A particle in a polyiamond of eight triangles

·· ▲A ▼B ▲C ··
▲D ▼E ▲F ▼G ▲H

These equilateral triangles of side 1 are joined along their common edges. Bound the lowest eigenvalue λ₁ of the continuum −∇² with hard walls. Then enclose the next levels.

Bounds are rounded outwards (lower ones down, upper ones up), and the tabulated levels μ are rounded down. Gaps and ratios come from the printed bounds.

The area is 2√3, so Faber–Krahn gives λ₁ ≥ 5.244. Along the three lattice directions, chord lengths ℓ are at most (3, 2, 2) in E, F and G; (2, 2, 2) in A, B and C; (3, 2, 1) in D and H. Each chord costs at least π²/ℓ², |∇ψ|² is 2/3 of the three squared derivatives' sum, and no triangle has a smaller Σ1/ℓ² than the first, so λ₁ ≥ (2π²/3)(1/9 + 1/4 + 1/4) ≥ 4.020.

Crouzeix–Raviart functions are linear on each triangle and match only at edge midpoints. Their lowest level μ obeys μu = 16u − 4s, where s sums u over the other edges of an edge's two triangles. By Collatz–Wielandt, the largest s/u for any positive u on the 8 inner edges bounds μ from below:

edge | u | s | s/u ≤
AB | 18 | 28 + 18 = 46 | 2.556
AE | 28 | 18 + 23 + 32 = 73 | 2.608
BC | 18 | 18 + 28 = 46 | 2.556
CG | 28 | 18 + 32 + 23 = 73 | 2.608
DE | 23 | 28 + 32 = 60 | 2.609
EF | 32 | 28 + 23 + 32 = 83 | 2.594
FG | 32 | 28 + 32 + 23 = 83 | 2.594
GH | 23 | 28 + 32 = 60 | 2.609

So μ ≥ 16 − 4×60/23 = 128/23, from DE and GH. Liu's bound 1/λ₁ ≤ 1/μ + (0.1893h)² allows for what such functions miss on triangles of side h. With h = 1 it gives λ₁ ≥ 4.639. From above, take a continuous piecewise linear ψ with these values on the lattice with h = 1/2, where dots lie on the wall:

         ·   ·   ·
       ·  11  11   ·
     ·  13  19  13   ·
   ·   7  13  13   7   ·
 ·   ·   ·   ·   ·   ·   ·

With Σψ² = 1377 and Σψψ′ = 2684 over neighbouring pairs, λ₁ ≤ 32(4131 − 2684)/(4131 + 2684) ≤ 6.795. On finer meshes, the same two methods give:

h | edges | μ | lower | upper | gap/upper | time
1/2 | 40 | 6.0348 | 5.725 | 6.790 | 16% | 10 ms
1/4 | 176 | 6.160 | 6.076 | 6.356 | 4.4% | 20 ms
1/8 | 736 | 6.195 | 6.173 | 6.245 | 1.2% | 30 ms
1/16 | 3008 | 6.204 | 6.198 | 6.217 | 0.31% | 0.2 s (also bounding λ₂ to λ₉)

The finest mesh also proves λ₂ ≥ ρ = 13.6. For a normalized trial state u of energy Λ < ρ and a field σ with div σ = −Λu, let η² = ∫|σ − ∇u|². Lehmann–Goerisch gives 1/λ₁ ≤ 1/Λ + ρη²/(Λ²(ρ − Λ)).

degree | triangles | η² | lower | upper Λ | gap/upper | time
2 | 32 | 0.0170 | 6.192 | 6.22412 | 0.52% | 10 ms
4 | 32 | 0.00011 | 6.20716 | 6.20737 | 0.0034% | 20 ms
2 | 40, graded | 0.0113 | 6.197 | 6.21874 | 0.35% | 9 ms
4 | 48, graded | 3.3×10⁻⁶ | 6.2072790 | 6.2072851 | 9.8×10⁻⁵% | 20 ms

With λ₆ ≥ 32.1 and five trial states of degree 4, the matrix form of the same bound gives:

level | Liu, h = 1/16 | lower | upper | upper over λ₁'s
2 | 13.62 | 13.6691 | 13.6693 | 2.20
3 | 16.22 | 16.2870 | 16.2872 | 2.62
4 | 24.27 | 24.4099 | 24.4113 | 3.93
5 | 25.61 | 25.7612 | 25.7633 | 4.15